Lowest level of a nonomino with free and hard walls

· A · ·
B C · ·
D E F G
H I · ·

In the union of these 9 unit squares, a particle has the energy ∫|∇ψ|² + ∮αψ², so that ∂ψ/∂n + αψ = 0 on the boundary. Here α = ∞ (hard, ψ = 0) along the left of A, the top of A and the right of G; and α = 0 (free, or Neumann) on every other wall. Bound the lowest eigenvalue λ, in the continuum. Where is the coarse lower bound's slack?

Bounds are rounded outwards (lower ones down, upper ones up). Gaps come from the printed bounds.

Along a straight run of squares, the energy per unit probability is at least the lowest level of an interval with the same length and end coefficients.

direction | runs | length | α at the ends | level ≥
along x | A | 1 | 0, ∞ | 2.467
along x | BC, HI | 2 | 0, 0 | 0
along x | DEFG | 4 | 0, ∞ | 0.154
along y | ACEI | 4 | 0, ∞ | 0.154
along y | BDH | 3 | 0, 0 | 0
along y | F, G | 1 | 0, 0 | 0

No square's two runs are cheaper than B's, so slicing gives only λ ≥ 0.

From above, try a piecewise bilinear ψ with these corner values:

 ·  0  0  ·  ·
10  0  5  ·  ·
12 12 11  8  0
18 17 15  7  0
20 19 19  ·  ·

Summed over A to I, ∫|∇ψ|² = (100 + 544 + 546 + 184 + 136 + 220 + 340 + 30 + 64)/6 = 1082/3 and ∫ψ² = (100 + 2848 + 2028 + 7924 + 6874 + 3886 + 676 + 12336 + 11056)/36 = 11932/9. So λ ≤ 1623/5966 ≤ 0.2721.

Hersch's method gives each shared edge its own number p, and adds p∫ψ² over that edge to the energy on one side and −p∫ψ² on the other, which changes nothing in total. Each square then separates into intervals with these Robin coefficients at their ends (α at walls), and λ is at least the lowest square's level. The table gives each interval's two coefficients and its ground state, with rounded constants and coordinates measured within the square, and adds up the exact levels, each rounded down.

square | x ends: ground state | y ends: ground state | level ≥
A | (∞, 0): sin(πx/2) | (−1.67, ∞): sinh(1.52(1−y)) | 2.467 − 2.300 = 0.167
B | (0, 0.46): cos(0.630x) | (−0.21, 0): cosh(0.475(1−y)) | 0.397 − 0.226 = 0.171
C | (−0.46, 0): cosh(0.735(1−x)) | (−0.23, 1.67): sin(0.838(1−y) + 0.47) | −0.540 + 0.702 = 0.162
D | (0, 0.09): cos(0.296x) | (−0.11, 0.21): cos(0.273y + 0.38) | 0.087 + 0.074 = 0.161
E | (−0.09, 0.38): cos(0.483x + 0.18) | (−0.24, 0.23): cosh(0.256(1−y) + 1.5) | 0.232 − 0.066 = 0.166
F | (−0.38, 0.94): sin(0.413(1−x) + 0.41) | (0, 0): 1 | 0.170
G | (−0.94, ∞): sin(0.422(1−x)) | (0, 0): 1 | 0.177
H | (0, 0.06): cos(0.243x) | (0, 0.11): cos(0.326y) | 0.058 + 0.106 = 0.164
I | (−0.06, 0): cosh(0.247(1−x)) | (0, 0.24): cos(0.471y) | −0.062 + 0.221 = 0.159

Hence λ ≥ 0.159, set by I. Subdividing tightens this. Each row below uses the optimal p on its grid for the lower bound, and Rayleigh–Ritz with piecewise biquadratic functions for the upper one. Graded parts grow as 1:3:5:… from both ends.

parts per side | numbers p | functions | lower | upper | gap/upper | time
1 | 10 | 45 | 0.165 | 0.233 | 29% | 6 ms
2 equal | 56 | 163 | 0.178 | 0.224 | 21% | 10 ms
4 graded | 256 | 615 | 0.193 | 0.214 | 9.8% | 30 ms
8 graded | 1088 | 2383 | 0.2015 | 0.2104 | 4.2% | 80 ms
16 graded | 4480 | 9375 | 0.2052 | 0.2090 | 1.8% | 0.4 s

With undivided squares, the best p makes all 9 levels equal, and their Lagrange multipliers act as probabilities. On the best trial state the 9 inequalities have a total slack of 0.2090 − 0.165 ≈ 0.044. The shares, uncertified, are:

square | multiplier | trial probability | slack
H | 21.6% | 23.7% | 0.5%
I | 20.0% | 21.5% | 2.3%
D | 17.3% | 17.3% | 2.8%
E | 13.7% | 13.8% | 3.4%
B | 12.5% | 9.4% | 47.0%
F | 6.5% | 7.1% | 3.1%
C | 6.8% | 5.6% | 27.3%
G | 1.0% | 1.2% | <0.1%
A | 0.6% | 0.4% | 13.6%